Counting the bound states of a Woods–Saxon well

In the continuum in three dimensions, H = −21∇² + V(r), in MeV and fm, with V(r) = −50/(1 + e^((r − 5.5)/0.5)). For E = 0, −20 and −33, limit the number N(ℓ) of levels below E with angular momentum ℓ, and the total Σ(2ℓ + 1)N(ℓ).

Limits and their constants are rounded outwards to the digits shown (lower ones down, upper ones up), before being turned into whole counts. The tables' limits and the percentages come from the printed numbers.

In t = ln r, N(ℓ) counts the levels of −d²/dt² − q below −λ², where λ = ℓ + ½ and q = r²(E − V)/21. At E = 0, q = 50r²/(21(1 + e^(2r − 11))), which peaks at r ≈ 4.8. As q ≤ 44.02 ≤ 7.5², only ℓ ≤ 6 can count (Hardy). Each nodal interval needs its own share of ∫q₊^p dt, where q₊ = max(q, 0) (Bargmann for p = 1, otherwise Glaser–Martin–Grosse–Thirring):
∫q₊ dt ≈ 36.991, times 1/2, gives N ≤ 18.496/λ
∫q₊² dt ≈ 1002.4, times 3/16, gives N ≤ 188.0/λ³
∫q₊⁴ dt ≈ 1257200, times 945/8192, gives N ≤ 145100/λ⁷
∫√q₊ dt ≈ 9.5562, times 2/π, gives N ≤ 6.09, as V is monotonic (Calogero–Cohn)
Solvable wells in t, with y ∝ r^b, give both limits. Morse's c + A(2y − y²) has ⌈(√A − √(λ² − c))/|b| − ½⌉ levels. Pöschl and Teller's c + Ay/(1 + y)² has ⌈(√(A + b²/4) − 2√(λ² − c))/b − ½⌉ levels. A negative count means none. Interval arithmetic proves:
(a) Aimed at ℓ = 4, y = (r/4.8)^(5/2) allows q ≥ −2.25 + 44(2y − y²), so N ≥ ⌈2.153 − 2√(λ² + 2.25)/5⌉.
(b) Aimed at ℓ = 0, y = (r/4.8)² allows q ≥ −0.09 + 29(2y − y²), so N ≥ ⌈2.192 − √(λ² + 0.09)/2⌉.
(c) Aimed at ℓ = 4, y = (r/4.6)⁶ allows q ≤ 12.72 + 132y/(1 + y)², so N ≤ ⌈1.480 − √(λ² − 12.72)/3⌉ for λ² > 12.72.
(d) Aimed at ℓ = 0, y = (r/4)³ allows q ≤ 0.22 + 196y/(1 + y)², so N ≤ ⌈4.194 − 2√(λ² − 0.22)/3⌉.
The table has the three integral limits that depend on λ, which are to be rounded down, and the lettered ones, which are to be rounded up. Then come the range that all the limits prove, Calogero and Cohn's included, and the true N from a validated node count.
ℓ | p=1 | p=2 | p=4 | (a) | (b) | (c) | (d) | proved | N
0 | 36.992 | 1510 | 18600000 | 1.52 | 1.90 | none | 4.08 | 2–5 | 3
1 | 12.4 | 55.8 | 8500 | 1.30 | 1.42 | none | 3.25 | 2–4 | 2
2 | 7.40 | 12.1 | 238 | 0.98 | 0.93 | none | 2.56 | 1–3 | 2
3 | 5.29 | 4.39 | 22.6 | 0.62 | 0.43 | none | 1.89 | 1–2 | 1
4 | 4.12 | 2.07 | 3.89 | 0.25 | −0.07 | 0.57 | 1.22 | 1 | 1
5 | 3.37 | 1.13 | 0.96 | −0.13 | −0.57 | 0.09 | 0.55 | 0 | 0
6 | 2.85 | 0.69 | 0.30 | −0.52 | −1.07 | −0.33 | −0.12 | 0 | 0
The total, 35, is bracketed by 2 + 6 + 5 + 7 + 9 = 29 and 5 + 12 + 15 + 14 + 9 = 55. For ℓ ≤ 6, Bargmann alone allows 237, and all the integrals 100. Numerically, as λ rises from ½, N drops at λ ≈ 1.126, 3.082 and 5.388. These have Σλ ≈ 9.596 and Σλ³ ≈ 187.12, which are 52% and 99.5% of their Lieb–Thirring limits, 18.496 and 188.0.

At E = −20, q = 10r²(5/(1 + e^(2r − 11)) − 2)/21, which peaks at r ≈ 4.5 and vanishes at 5.70. As q ≤ 23.19 ≤ 5.5², only ℓ ≤ 4 can count. The integrals are about 17.692, 255.524, 89694 and 6.2322, so N ≤ 8.846/λ, 47.92/λ³, 10350/λ⁷ and 3.97.
(a) Aimed at ℓ = 0, y = (r/4.2)^(5/2) allows q ≥ 18(2y − y²), so N ≥ ⌈1.197 − 2λ/5⌉.
(b) Aimed at ℓ = 3, y = (r/4.3)⁶ allows q ≤ 6.88 + 68y/(1 + y)², so N ≤ ⌈0.963 − √(λ² − 6.88)/3⌉ for λ² > 6.88.
(c) Aimed at ℓ = 0, y = (r/3.8)³ allows q ≤ 0.14 + 100y/(1 + y)², so N ≤ ⌈2.871 − 2√(λ² − 0.14)/3⌉.
ℓ | p=1 | p=2 | p=4 | (a) | (b) | (c) | proved | N
0 | 17.7 | 384 | 1330000 | 0.99 | none | 2.65 | 1–3 | 2
1 | 5.90 | 14.2 | 606 | 0.59 | none | 1.91 | 1–2 | 1
2 | 3.54 | 3.07 | 16.96 | 0.19 | none | 1.23 | 1–2 | 1
3 | 2.53 | 1.12 | 1.61 | −0.21 | 0.20 | 0.56 | 0–1 | 0
4 | 1.97 | 0.53 | 0.28 | −0.61 | −0.25 | −0.11 | 0 | 0
The total, 10, is bracketed by 1 + 3 + 5 = 9 and 3 + 6 + 10 + 7 = 26.

At E = −33, q = r²(50/(1 + e^(2r − 11)) − 33)/21, which peaks at r ≈ 4.2 and vanishes at 5.17. As q ≤ 11.38 ≤ 3.5², only ℓ ≤ 2 can count. The integrals are about 8.5296, 60.320, 5095.8 and 4.3065, so N ≤ 4.265/λ, 11.31/λ³, 587.9/λ⁷ and 2.75.
(a) Aimed at ℓ = 0, y = (r/3.7)^(5/2) allows q ≥ 8.2(2y − y²), so N ≥ ⌈0.645 − 2λ/5⌉.
(b) Aimed at ℓ = 2, y = (r/4)⁶ allows q ≤ 3.33 + 33.6y/(1 + y)², so N ≤ ⌈0.588 − √(λ² − 3.33)/3⌉ for λ² > 3.33.
(c) Aimed at ℓ = 0, y = (r/3.6)³ allows q ≤ 0.14 + 48y/(1 + y)², so N ≤ ⌈1.863 − 2√(λ² − 0.14)/3⌉.
ℓ | p=1 | p=2 | p=4 | (a) | (b) | (c) | proved | N
0 | 8.53 | 90.5 | 75300 | 0.44 | none | 1.65 | 1–2 | 1
1 | 2.85 | 3.36 | 34.5 | 0.04 | none | 0.90 | 1 | 1
2 | 1.71 | 0.73 | 0.97 | −0.36 | 0.02 | 0.22 | 0 | 0
The total, 4, is bracketed by 1 + 3 = 4 and 2 + 3 = 5.